The best order of 6 unequal ions in a linear harmonic trap

6 classical particles move on the x axis: 3 of kind A (charge q = 1, trap energy 0.5x²), 1 of kind B (charge q = 4, trap energy 0.5x²) and 2 of kind C (charge q = 6, trap energy 0.5x²). A pair at distance r adds qq′/r. Find the order in the ground state, and enclose its energy E₀.

Bounds, including the cost of other orders, are rounded outwards (lower ones down, upper ones up), and the closest rival's energy down and its slack up. Percentages come from the printed bounds.

Clusters first. Write each trap energy as kx²/2. The k total 6, so Lagrange's identity bounds the trap energy below by Σ_pairs kk′r²/12, and each pair can be minimized alone.
pair | number | energy | best r | minimum
AA | 3 | (1/12)r² + 1/r | 1.817 | 0.8255
AB | 3 | (1/12)r² + 4/r | 2.884 | 2.0801
AC | 6 | (1/12)r² + 6/r | 3.302 | 2.7257
BC | 2 | (1/12)r² + 24/r | 5.241 | 6.8683
CC | 1 | (1/12)r² + 36/r | 6 | 9.0000
So E₀ ≥ 47.80. The sum of a triple's three such pair energies has the minimum (certified as below) AAA 2.763 (×1), AAB 5.277 (×3), AAC 6.569 (×6), BAC 11.751 (×6), CAC 14.482 (×3), CBC 24.497 (×1). Each pair lies in 4 triples, and dividing the total by 4 gives E₀ ≥ 49.11. The 15 clusters of 4, divided by 6, give 50.86. The 6 clusters of 5, divided by 4, give 52.96.

In a fixed order each pair energy is convex in x′ − x, so it lies above its tangent at trial positions, a constant force qq′/r². The particles then decouple. With G the net force on one from the others, minimizing kx²/2 − Gx gives E ≥ E_trial − Σ (kx − G)²/(2k) for that whole order. Take CAAABC at −3.7, −1.5, −0.7, 0.1, 1.5, 4.3. For each later particle, a row gives the distance, the pair energy and the force on that particle.
C₁ | 2.2, 2.727, 1.24 | 3, 2, 0.667 | 3.8, 1.579, 0.416 | 5.2, 4.615, 0.888 | 8, 4.5, 0.563
A₂ | 0.8, 1.25, 1.563 | 1.6, 0.625, 0.391 | 3, 1.333, 0.444 | 5.8, 1.034, 0.178
A₃ | 0.8, 1.25, 1.563 | 2.2, 1.818, 0.826 | 5, 1.2, 0.24
A₄ | 1.4, 2.857, 2.041 | 4.2, 1.429, 0.34
B₅ | 2.8, 8.571, 3.061
particle | G | kx | slack
C₁ | −3.774 | −3.7 | 0.0027
A₂ | −1.336 | −1.5 | 0.013
A₃ | −0.399 | −0.7 | 0.045
A₄ | −0.011 | 0.1 | 0.0062
B₅ | 1.138 | 1.5 | 0.066
C₆ | 4.382 | 4.3 | 0.0034
The rows' pair energies sum to 15.421 + 4.242 + 4.268 + 4.286 + 8.571, and the trap adds 18.590. The minimum for CAAABC is therefore in [55.24, 55.38].

trial for CAAABC | lower | upper | gap/E₀
equal spacing 1.6 from −4, matched to the equilibrium | −13 | 63 | 137%
equilibrium rounded to 0.1 | 55.24 | 55.38 | 0.25%
equilibrium rounded to 0.01 | 55.3593 | 55.3619 | 0.0047%
equilibrium rounded to 0.001 | 55.3616653 | 55.3616669 | 2.9×10⁻⁶%
Measured from the final upper bound, the cluster bounds leave 14%, 11%, 8.1% and 4.3%.

The closest rival, CAABAC, taken at −3.86, −1.59, −0.79, 0.46, 1.74, 4.04, has the unbalanced forces 0.005, −0.039, 0.016, 0.024, 0.005, −0.01, so it can't go below its energy less its slack, 56.430 − 0.002 = 56.428. Certifying all 30 orders (up to reflection) at their equilibria, in interval arithmetic, took 0.05 s. The table has the lowest 14 and the highest two.
rank | order | spacings | E, at least
1 | CAAABC | 2.25, 0.80, 0.76, 1.36, 2.84 | 55.3616664
2 | CAABAC | 2.26, 0.81, 1.25, 1.28, 2.30 | 56.43
3 | BCAAAC | 2.64, 1.63, 0.76, 0.80, 2.27 | 57.78
4 | BAAACC | 1.83, 0.78, 0.75, 1.58, 3.15 | 58.54
5 | BACAAC | 1.89, 1.46, 1.48, 0.81, 2.30 | 59.71
6 | BAACAC | 1.85, 0.80, 1.45, 1.50, 2.36 | 59.96
7 | ACAABC | 1.37, 1.70, 0.79, 1.39, 2.83 | 61.57
8 | ABAACC | 1.19, 1.41, 0.77, 1.61, 3.13 | 62.74
9 | ACABAC | 1.35, 1.74, 1.31, 1.25, 2.30 | 62.98
10 | ACBAAC | 1.32, 2.33, 1.22, 0.79, 2.27 | 63.44
11 | ACAACB | 1.36, 1.72, 0.80, 1.67, 2.61 | 64.19
12 | ABACAC | 1.16, 1.46, 1.50, 1.47, 2.35 | 64.50
13 | ABCAAC | 1.13, 2.24, 1.45, 0.80, 2.30 | 64.73
14 | AACABC | 0.80, 1.29, 1.57, 1.45, 2.81 | 65.03
29 | AABCCA | 0.76, 1.05, 2.13, 2.58, 1.26 | 75.40
30 | AACCBA | 0.77, 1.23, 2.49, 2.17, 1.09 | 76.35
The first equilibrium's energy is at most 55.3616665. So 55.3616664 ≤ E₀ ≤ 55.3616665, and the ground state is CAAABC. Any inequivalent order costs at least 1.0 more, about 1.8% of E₀.